Effective mass along ∇y from the ground state's density, in a monoclinic lattice with space group P2₁/c

In the infinite continuum, H = −∇² + (∇²√ρ)/√ρ has ground state √ρ, where

ρ = 1 − 0.25 C₁ + 0.35 C₂ − 0.5 C₃
C₁ = cos x
C₂ = sin x sin y
C₃ = cos(x − z) cos y

The coordinates are the phases of the reciprocal basis vectors, in which ∇² = ∂x² + 0.5∂x∂z + 1.25∂y² + 1.5∂z². For small k along ∇y the lowest band is φ|k|². Bound φ = m/m*, which is also a mean-field condensate's superfluid fraction at this density.

Bounds are rounded outwards (lower ones down, upper ones up). Percentages come from the printed numbers.

For periodic u, the state √ρ exp(iκ(y + u)) has energy κ²J, where J = ⟨ρ|∇(y + u)|²⟩ is a mean over the cell. The best u is exact to order κ², so φ = min J/1.25. Subdividing the cell proves 0.24 ≤ ρ ≤ 1.76, so φ ≥ 0.24. By Cauchy–Schwarz, any conserved current also gives a lower bound. A uniform one gives φ ≥ 1/⟨1/ρ⟩ ≥ 0.84, and straight streamlines (Leggett) the mean of each line's harmonic mean, φ ≥ 0.89. At fixed y, ρ averages to 1, so no u(y) improves on φ ≤ 1.

Any u has a residual r = ∇·ρ∇(y + u), and correcting it would lower J by exactly ⟨r (−∇·ρ∇)⁻¹ r⟩. Replacing ρ there by its extremes puts the minimum between J − R/0.24 and J − R/1.76, where R = ⟨r (−∇²)⁻¹ r⟩. These twelve waves are needed, with −∇²f = tf:

wave | t | mean square
f₁ = sin x cos y | 2.25 | 1/4
f₂ = cos(x − z) sin y | 3.25 | 1/4
f₃ = sin z | 1.5 | 1/2
f₄ = sin y cos z | 2.75 | 1/4
f₅ = sin(2x − z) | 4.5 | 1/2
f₆ = sin 2y | 5 | 1/2
f₇ = sin 2x cos y | 5.25 | 1/4
f₈ = cos(2x − z) sin y | 5.75 | 1/4
f₉ = cos 2y sin z | 6.5 | 1/4
f₁₀ = cos 2x sin 2y | 9 | 1/4
f₁₁ = sin(2x − z) cos 2y | 9.5 | 1/4
f₁₂ = cos(2x − 2z) sin 2y | 13 | 1/4

∇y·∇C₁ = 0, ∇y·∇C₂ = 1.25 f₁ and ∇y·∇C₃ = −1.25 f₂. So u = 0 has r = 0.4375 f₁ + 0.625 f₂ and R = 0.4375²×(1/4)/2.25 + 0.625²×(1/4)/3.25 ≈ 0.05132, giving 0.828 ≤ φ ≤ 0.977, which gains nothing from below. Next vary u in f₁ and f₂.

−∇·(C₁∇f₁) = (13/8) f₇
−∇·(C₂∇f₁) = (5/8) f₆ − (9/8) f₁₀
−∇·(C₃∇f₁) = (1/16) f₃ + (7/16) f₅ + (11/16) f₉ + (17/16) f₁₁
−∇·(C₁∇f₂) = (5/4) f₄ + 2 f₈
−∇·(C₂∇f₂) = (5/16) f₃ + (11/16) f₅ − (15/16) f₉ − (21/16) f₁₁
−∇·(C₃∇f₂) = (5/8) f₆ + (13/8) f₁₂

With coefficients c₁ and c₂, J = 1.25 − 0.21875 c₁ − 0.3125 c₂ + 0.5625 c₁² + 0.8125 c₂². Near its minimum, u = 0.19 f₁ + 0.19 f₂ has J ≈ 1.19870 and
r = 0.01 f₁ + 0.0075 f₂ − 0.01484375 f₃ + 0.059375 f₄ − 0.00415625 f₅ + 0.0178125 f₆ + 0.0771875 f₇ + 0.095 f₈ + 0.12765625 f₉ + 0.0748125 f₁₀ + 0.18821875 f₁₁ + 0.154375 f₁₂.
Then R ≈ 0.00329 (its largest parts being 28% from f₁₁, 19% from f₉ and 14% from f₁₂), so 0.9479 ≤ φ ≤ 0.9575. The best u has the symmetry of ∇y·∇ρ, and all such waves up to a cutoff give:

symmetrized waves in u | J/1.25 ≤ | φ ≥ | φ ≤ | width/(1 − φ) | time
6 with t ≤ 3.25 | 0.9587 | 0.9485 | 0.9573 | 20% | 1 ms
14 with t ≤ 6.5 | 0.9575 | 0.9512 | 0.9567 | 12% | 1 ms
31 with t ≤ 12.25 | 0.9564 | 0.9539 | 0.9561 | 5.0% | 2 ms
70 with t ≤ 19.5 | 0.95577 | 0.95544 | 0.95573 | 0.65% | 6 ms
155 with t ≤ 34.5 | 0.955675 | 0.955642 | 0.955670 | 0.063% | 12 ms
341 with t ≤ 57.5 | 0.9556642 | 0.9556618 | 0.9556639 | 0.0047% | 14 ms
513 with t ≤ 75.25 | 0.95566350 | 0.95566303 | 0.95566344 | 0.00092% | 21 ms

So 1.04639348 ≤ m*/m ≤ 1.04639394. Second order in ρ − 1 gives 1 − 0.05132/1.25, which is provably too high, by about 7.4% of 1 − φ. Along ∇x, φ lies in [0.9397, 0.9398], so that direction is heavier. Along ∇z, φ lies in [0.9764, 0.9765], so that direction is lighter.

Changing the modulation gives:

ρ | second order | certified φ
1 − 0.125 C₁ + 0.175 C₂ − 0.25 C₃ | 0.9897 | [0.9895, 0.9896]
1 + 0.35 C₂ − 0.5 C₃ | 0.9589 | [0.9568, 0.9569]
1 − 0.25 C₁ − 0.5 C₃ | 0.9760 | [0.9744, 0.9745]
1 − 0.25 C₁ + 0.35 C₂ | 0.9830 | [0.9824, 0.9825]